Contact forces on a line: energy bounds for ABCD with masses 1 : 3 : 1 : 2

Particles on a continuous line, at zero total momentum, have H = Σpᵢ²/2mᵢ − Σgᵢⱼ δ(xᵢ − xⱼ), with ħ = 1, masses m_A = 1, m_B = 3, m_C = 1 and m_D = 2, and couplings g_AB = 1, g_AC = 2, g_AD = 4, g_BC = 1, g_BD = 4 and g_CD = 1. Bound the bottom E of the spectrum of ABCD, and test its stability.

Bounds given as decimals are rounded outwards (lower ones down, upper ones up), and decimal values of ε down. Percentages come from the printed numbers.

Pairs. If the kinetic energy is shared out as Σaᵢⱼpᵢⱼ², with pᵢⱼ conjugate to xᵢ − xⱼ, each attractive pair contributes at least −g²/4a. With μ the reduced mass, the naive a = 1/(6μ) drops the pairs' overall motion, and Hall and Post's a = (mᵢ + mⱼ)/(2μΣm) does not. Their optimized version also mixes spectators' momenta into each pᵢⱼ (particles are numbered alphabetically). Percentages are gaps to the best upper bound, relative to its size.
The attractive pairs AB, AC, AD, BC, BD and CD get a = (2/9, 1/3, 1/4, 2/9, 5/36, 1/4) and E ≥ −9/8 − 3 − 16 − 9/8 − 144/5 − 1 = −1021/20 (131%), or a = (8/21, 2/7, 9/28, 8/21, 25/84, 9/28) and E ≥ −21/32 − 7/2 − 112/9 − 21/32 − 336/25 − 7/9 ≥ −31.48 (43%). With p₁₂ = (p₁ − p₂)/2 − (11/68)p₃ − (1/4)p₄, p₁₃ = (p₁ − p₃)/2 + (1/5)p₂ + (11/50)p₄, p₁₄ = (p₁ − p₄)/2 − (19/64)p₂ − (5/32)p₃, p₂₃ = (p₂ − p₃)/2 + (41/128)p₁ + (25/64)p₄, p₂₄ = (p₂ − p₄)/2 − (1/15)p₁ + (1/30)p₃ and p₃₄ = (p₃ − p₄)/2 − (43/130)p₁ − (49/130)p₂, the shares can be a = (0.14713, 0.42184, 0.55622, 0.19316, 0.37895, 0.20343), rounded down, and E ≥ −24.34 (10%).

Orderings. Cut space into the orderings of the particles, and split each contact's g into shares y and y′ for the two orderings that meet there. In one ordering, give the particles numbers u that step up by y from left to right. Completing the squares |∂ᵢΨ + 2mᵢuᵢΨ|², with Σmu shifted to 0, absorbs those shares and leaves the energy ε = −2[Σmu² − (Σmu)²/Σm], so E ≥ min ε. One choice is y = g/2. Another is Barta's, 2mᵢuᵢ = −∂ᵢ ln ψ for ψ = exp(−Σκᵢⱼ|xᵢ − xⱼ|) with κ = μg, and then ε is ψ's local energy. Mirror images are counted together.
Here κ = 3/4 (AB), 1 (AC), 8/3 (AD), 3/4 (BC), 24/5 (BD) and 2/3 (CD).
ordering | ε for y = g/2 | 2mu from ψ | its ε
ABCD | −27/7 | −53/12, −24/5, 13/12, 122/15 | −30.72
ABDC | −131/7 | −53/12, −24/5, 34/5, 29/12 | −28.08
ACBD | −139/7 | −53/12, −5/12, −33/10, 122/15 | −28.20
ACDB | −171/7 | −53/12, −5/12, −22/15, 63/10 | −17.00
ADBC | −227/7 | −53/12, −14/5, 24/5, 29/12 | −18.48
ADCB | −97/7 | −53/12, −14/5, 11/12, 63/10 | −18.75
BACD | −75/7 | −63/10, −35/12, 13/12, 122/15 | −28.00
BADC | −160/7 | −63/10, −35/12, 34/5, 29/12 | −25.35
BCAD | −216/7 | −63/10, −11/12, −11/12, 122/15 | −24.00
BDAC | −348/7 | −63/10, 22/15, 29/12, 29/12 | −13.00
CABD | −139/7 | −29/12, −29/12, −33/10, 122/15 | −24.20
CBAD | −132/7 | −29/12, −24/5, −11/12, 122/15 | −23.72
Halving is limited by BDAC, where u = (0, 2, 4, 5) and E ≥ −2[49 − 13²/7] = −348/7 (125%). Barta's choice is limited by ABCD, and gives E ≥ −30.72 (39%).

Best shares. Maximizing min ε, with y + y′ ≥ g at each contact, is a convex problem, whose solution is rounded here. The last column compares its multipliers with the orderings' probabilities in the best one-term trial state, each rounded so that they add up to 1.
ordering | y | ε | probability
ABCD | 1.181, 1.126, 1.295 | −22.23 | 0.048 / 0.042
ABDC | 1.117, 2.249, −0.295 | −22.24 | 0.140 / 0.125
ACBD | 1.739, −0.126, 2.204 | −22.23 | 0.081 / 0.070
ACDB | 1.997, −0.16, 1.796 | −22.22 | 0.076 / 0.080
ADBC | 1.534, 1.751, 0.344 | −22.23 | 0.144 / 0.148
ADCB | 1.787, 1.16, 0.656 | −22.23 | 0.054 / 0.057
BACD | −0.181, 1.744, 1.225 | −22.22 | 0.030 / 0.027
BADC | −0.117, 2.704, −0.225 | −22.23 | 0.082 / 0.081
BCAD | 0.509, 0.256, 2.213 | −22.23 | 0.034 / 0.032
BDAC | 1.696, 1.296, 0.003 | −22.22 | 0.109 / 0.136
CABD | 0.261, 0.764, 2.304 | −22.24 | 0.115 / 0.118
CBAD | 0.491, 0.236, 2.466 | −22.23 | 0.087 / 0.084
So E ≥ −22.24, and with six decimals in y, E ≥ −22.23 (0.77%, 0.09 s).

Upper bounds. The state exp(−Σ c × gap between neighbours) is continuous if each rate c depends only on the two groups that the gap separates, and an ordering then has weight Π1/c, as does its mirror image.
Barta's ψ has c = 53/12 (A|BCD), 63/10 (B|ACD), 29/12 (C|ABD), 122/15 (D|ABC), 553/60 (AB|CD), 29/6 (AC|BD) and 433/60 (AD|BC), and the weighted mean of its unrounded ε gives E ≤ −21.76. Rates (4.4, 6.8, 2.6, 7.8, 8.9, 5.3, 7.5) give −21.95, and a sum of six such terms gives −22.06 (3.9 s).

Result. The same method bounds the fragments, whose energies are the break-up thresholds. For the whole cluster, −22.23 ≤ E ≤ −22.06. The thresholds obey E(ABD) ≥ −17.83, E(BCD) ≥ −11.04, E(BD) + E(AC) ≥ −10.60 and E(ACD) ≥ −7.83, and the rest are no lower than the last, so ABCD is stable by at least 4.2.